Bounds on the charge gap of cycl[3.3.3]azine in the Pariser–Parr–Pople model

The molecule is C₁₂H₉N, with the SMILES C1=CC2=CC=CC3=CC=CC(=C1)N23. Its 13 heavy atoms, numbered in that order, have one π orbital each, and the 15 bonds are 1–2–…–12, 1–12, 3–13, 7–13 and 11–13. The Hamiltonian is H = −t Σ hᵢⱼ + Σ εᵢnᵢ + U Σ nᵢ↑nᵢ↓ + Σ Vᵢⱼ(nᵢ − zᵢ)(nⱼ − zⱼ), where hᵢⱼ = Σσ (c†ᵢσ cⱼσ + h.c.) hops along a bond. Here t = 2.4 eV and U = 11.13 eV. The site energy εᵢ is −10 eV on nitrogen 13, and 0 elsewhere. The core charge zᵢ is 2 on atom 13, and 1 elsewhere. The geometry is idealized as flat, with bonds of 1.4 Å and regular rings. The last sum has each pair of atoms once. At r Å apart, Vᵢⱼ is the Mataga–Nishimoto form U/(1 + Ur/14.4) rounded to 0.01 eV, which at the shortest distances gives 5.35 eV at 1.40 Å, 3.87 eV at 2.425 Å and 3.52 eV at 2.80 Å.

E(N) is the lowest energy of this finite lattice model with N π electrons and any spin. We bound Δ = E(15) + E(13) − 2E(14), the model's ionization energy less its electron affinity.

Bounds are rounded outwards (lower ones down, upper ones up). Differences and percentages come from the printed numbers.

The Hückel levels are −11.6371, −4.2746, −4.1569 (twice), −2.4000 (twice), 0, 0.7798, 2.4000 (twice), 4.1569 (twice) and 5.1320 eV, so 14 free electrons close a shell below a gap of 0.7798 eV. Atom by atom, the frontier orbitals are (0, 0.41, 0, −0.41, 0, 0.41, 0, −0.41, 0, 0.41, 0, −0.41, 0) at 0 eV and (0.40, −0.06, −0.38, −0.06, 0.40, −0.06, −0.38, −0.06, 0.40, −0.06, −0.38, −0.06, 0.25) at 0.7798 eV.

energy | N = 13 | N = 14 | N = 15 | second difference
free electrons | −58.0510 | −58.0510 | −57.2712 | 0.7798
best determinant found (upper bounds) | −35.313 | −31.038 | −22.159 | 4.604
matrix-product state (upper bounds) | −37.782 | −33.587 | −24.840 | 4.552

To prove Δ > 0, lower bounds on E(13) and E(15) must add up to more than 2×(−33.587) = −67.174 eV. For each N we minimize ⟨H⟩ over moments for which ⟨A†B⟩ is a positive semidefinite matrix and ⟨A†(Σnᵢ − N)⟩ = 0, averaging over the six permutations of the atoms that preserve H, and verify the dual solution in interval arithmetic. For N = 13 and 15 every multiplet has a member with total Sᶻ = ½, so that is fixed too. Rung 0 draws A and B from 1, cᵢσ, nᵢ, nᵢ↑nᵢ↓, cᵢ↑cᵢ↓ and the spins Sᵢ, and each later rung adds a family, all together with adjoints, spin-rotated images and i ↔ j.

rung | added | most moments | seconds | E(13) ≥ | E(14) ≥ | E(15) ≥ | Δ ≥ | Δ ≤
0 | – | 218 | 0.4 | −52.826 | −48.255 | −37.547 | −23.199 | 33.888
1 | nᵢ↓cᵢ↑ on the 13 atoms | 310 | 0.7 | −42.428 | −38.885 | −30.099 | −5.353 | 15.148
2 | c†ᵢσ cⱼσ′ and cᵢσ cⱼσ′ on the 15 bonds | 896 | 7.2 | −40.264 | −36.777 | −27.858 | −0.948 | 10.932
3 | Sᶻᵢcⱼ↑ + S⁻ᵢcⱼ↓ on the 15 bonds | 1246 | 10 | −39.416 | −35.780 | −26.957 | 0.801 | 8.938
4 | nᵢcⱼ↑ on the 15 bonds | 1831 | 29 | −39.084 | −35.454 | −26.595 | 1.495 | 8.286
5 | c†ⱼ↓cᵢ↑cᵢ↓ on the 15 bonds | 2633 | 59 | −38.945 | −35.304 | −26.371 | 1.858 | 7.986
6 | Sᶻᵢcₖ↑ + S⁻ᵢcₖ↓ on the 21 pairs i, k two bonds apart | 4206 | 193 | −38.752 | −35.018 | −26.130 | 2.292 | 7.414

Rung 3 is the first to prove Δ > 0. By the last, 14 electrons are favoured over both 13 and 15 for every chemical potential between −33.587 + 38.752 = 5.165 and −26.130 + 33.587 = 7.457 eV. From rung 3 on, the interaction provably widens the free gap of 0.7798 eV. The last brackets on the three energies are 0.970, 1.431 and 1.290 eV wide, which makes that on Δ 5.122 eV wide, or 113% of the trial states' |Δ|.

Rung 5 gives these bounds when it is told less about the sector.

rung 5 with | E(13) ≥ | E(14) ≥ | E(15) ≥ | Δ ≥ | Δ ≤
no condition on Sᶻ | −39.132 | −35.304 | −26.543 | 1.499 | 7.986
only ⟨Σnᵢ⟩ = N | −39.132 | −35.304 | −26.543 | 1.499 | 7.986

These are some of the last rung's uncertified moments, with the symmetry-averaged trial states' in brackets.

moment | N = 13 | N = 14 | N = 15
⟨n₁⟩ | 0.938 (0.932) | 1.006 (0.979) | 1.097 (1.089)
⟨n₂⟩ | 0.962 (0.971) | 1.056 (1.092) | 1.138 (1.149)
⟨n₃⟩ | 0.993 (0.985) | 1.044 (1.019) | 1.095 (1.070)
⟨n₁₃⟩ | 1.437 (1.421) | 1.514 (1.452) | 1.596 (1.631)
Σ⟨nᵢ↑nᵢ↓⟩ | 2.176 (2.254) | 2.681 (2.846) | 3.323 (3.485)